The spinless Salpeter equation for a particle of mass 5 in a harmonic trap with a Gaussian dimple

In the continuum in three dimensions (ħ = c = 1), H = √(p² + 25) + V(r), with V = r²/2 − 5e^(−2r²). Bound the lowest level E for ℓ = 0, 1 and 3. Gaps are relative to the kinetic energy, without the rest mass.

Bounds are rounded outwards (lower ones down, upper ones up). Gaps and other percentages come from the printed numbers.

Two local substitutes for the root give lower bounds. One is Herbst's inequality, which in the sector ℓ is |p| ≥ C/r with C = 2Γ(ℓ/2 + 1)²/Γ(ℓ/2 + ½)². It's applied after √(p² + 25) ≥ s|p| + 5√(1 − s²) for any s in [0, 1]. The other uses that the square root is operator monotone: for any φ(r), 25 + p² ≥ M = 25 + φ′ + (2ℓ + 2)φ/r − φ², so H ≥ V + √M if M ≥ 0. From above, the root lies below each tangent (25 + p² + μ²)/(2μ), which gives a Schrödinger operator, and Ritz's method can take it exactly in momentum space. All bounds are proved in interval arithmetic. Brackets show the gap to the best bound on the other side.

For ℓ = 0, where the kinetic energy is about 1.19 (uncertified):
- With C = 2/π and s = 0.46, V + 0.46C/r ≥ −3.21, with its minimum at r ≈ 0.25, and the mass adds about 4.4396, so E ≥ 1.22 (109%).
- φ = 10.5r/(1 + r²) gives M = 25 + 31.5/(1 + r²) − 131.25r²/(1 + r²)² and E ≥ 2.494 (1.8%), tightest at r ≈ 0.43.
- φ = 10.67r/(1 + r²) − 0.062r/(0.25 + r²) gives M = 25 − 0.186/(0.25 + r²) + 32.01/(1 + r²) + 0.120156r²/(0.25 + r²)² + 1.32308r²/((1 + r²)(0.25 + r²)) − 135.1889r²/(1 + r²)² and E ≥ 2.501 (1.3%), tightest at r ≈ 0 and 0.47.
- The best φ solves a Klein–Gordon problem: a validated node count shows 25 + p² ≥ max(2.502 − V, 0)², so E ≥ 2.502 (1.2%).
- The nonrelativistic tangent μ = 5 adds 5 to the level of p²/10 + V, at most −2.2925, so E ≤ 2.708 (17%).
- The tangent μ = 6.2 adds about 5.1161 to the level of p²/12.4 + V, at most −2.5343, so E ≤ 2.582 (6.7%).
- The radial function e^(−4r) has ⟨V⟩ ≈ −3.6007 and ⟨p²⟩ = 16, so Jensen's inequality would put its kinetic term below 6.4032. Its momentum density, ∝ p²/(p² + 16)⁴, gives about 6.2370, so E ≤ 2.637 (11%).
- Polynomials of 4, 6 and 8 terms times e^(−8r) give E ≤ 2.51619, 2.51598 and 2.51597 (1.2 s).
So 2.502 ≤ E ≤ 2.51597, a gap of 1.2%. The last Ritz step gained under 0.1% of that.

For ℓ = 1, where the kinetic energy is about 1.76 (uncertified):
- With C = π/2 and s = 0.62, V + 0.62C/r ≥ −1.117, with its minimum at r ≈ 0.40, and the mass adds about 3.923, so E ≥ 2.80 (63%).
- φ = 10.93r/(1 + r²) gives M = 25 + 54.65/(1 + r²) − 141.3249r²/(1 + r²)² and E ≥ 3.882 (1.3%), tightest at r ≈ 0.51.
- φ = 11.133r/(1 + r²) − 0.0818r/(0.25 + r²) gives M = 25 − 0.409/(0.25 + r²) + 55.665/(1 + r²) + 0.15690876r²/(0.25 + r²)² + 1.8213588r²/((1 + r²)(0.25 + r²)) − 146.209689r²/(1 + r²)² and E ≥ 3.889 (0.88%), tightest at r ≈ 0 and 0.67.
- The best φ gives E ≥ 3.892 (0.70%).
- The nonrelativistic tangent μ = 5 adds 5 to the level of p²/10 + V, at most −0.7620, so E ≤ 4.238 (20%).
- The tangent μ = 6.8 adds about 5.2382 to the level of p²/13.6 + V, at most −1.2521, so E ≤ 3.987 (5.4%).
- The radial function r e^(−4.8r) has ⟨V⟩ ≈ −2.7970 and ⟨p²⟩ = 23.04, so Jensen's inequality would put its kinetic term below 6.9311. Its momentum density, ∝ p⁴/(p² + 23.04)⁶, gives about 6.7742, so E ≤ 3.978 (4.9%).
- Polynomials of 4, 6 and 8 terms times r e^(−10r) give E ≤ 3.90886, 3.90456 and 3.90440 (1.2 s).
So 3.892 ≤ E ≤ 3.90440, a gap of 0.70%. The last Ritz step gained 1.3% of that.

For ℓ = 3, where the kinetic energy is about 2.25 (uncertified):
- With C = 9π/8 and s = 0.74, V + 0.74C/r ≥ 2.087, with its minimum at r ≈ 0.65, and the mass adds about 3.363, so E ≥ 5.45 (28%).
- φ = 14.53r e^(−r) gives M = 25 + 130.77e^(−r) − 14.53r e^(−r) − 211.1209r²e^(−2r) and E ≥ 6.055 (1.6%), tightest at r ≈ 0.56 and 1.2.
- φ = 17r e^(−r) − 1.44r/(0.5 + r) gives M = 25 − 12.96/(0.5 + r) + 1.44r/(0.5 + r)² − 2.0736r²/(0.5 + r)² + 153e^(−r) − 17r e^(−r) + 48.96r²e^(−r)/(0.5 + r) − 289r²e^(−2r) and E ≥ 6.060 (1.4%), tightest at r ≈ 0.60 and 1.1.
- The best φ gives E ≥ 6.0843 (0.30%).
- The nonrelativistic tangent μ = 5 adds 5 to the level of p²/10 + V, at most 1.50471, so E ≤ 6.5048 (19%).
- The tangent μ = 7.2 adds about 5.33611 to the level of p²/14.4 + V, at most 0.83930, so E ≤ 6.1755 (4.1%).
- The radial function r³ e^(−5.4r) has ⟨V⟩ ≈ −1.14166 and ⟨p²⟩ = 29.16, so Jensen's inequality would put its kinetic term below 7.35935. Its momentum density, ∝ p⁸/(p² + 29.16)¹⁰, gives about 7.24300, so E ≤ 6.1014 (0.76%).
- Polynomials of 4, 6 and 8 terms times r³ e^(−8r) give E ≤ 6.093410, 6.091026 and 6.091019 (1.5 s).
So 6.0843 ≤ E ≤ 6.091019, a gap of 0.30%. The last Ritz step gained 0.10% of that.

The step from ℓ = 0 to ℓ = 1 is therefore between 1.376 and 1.403.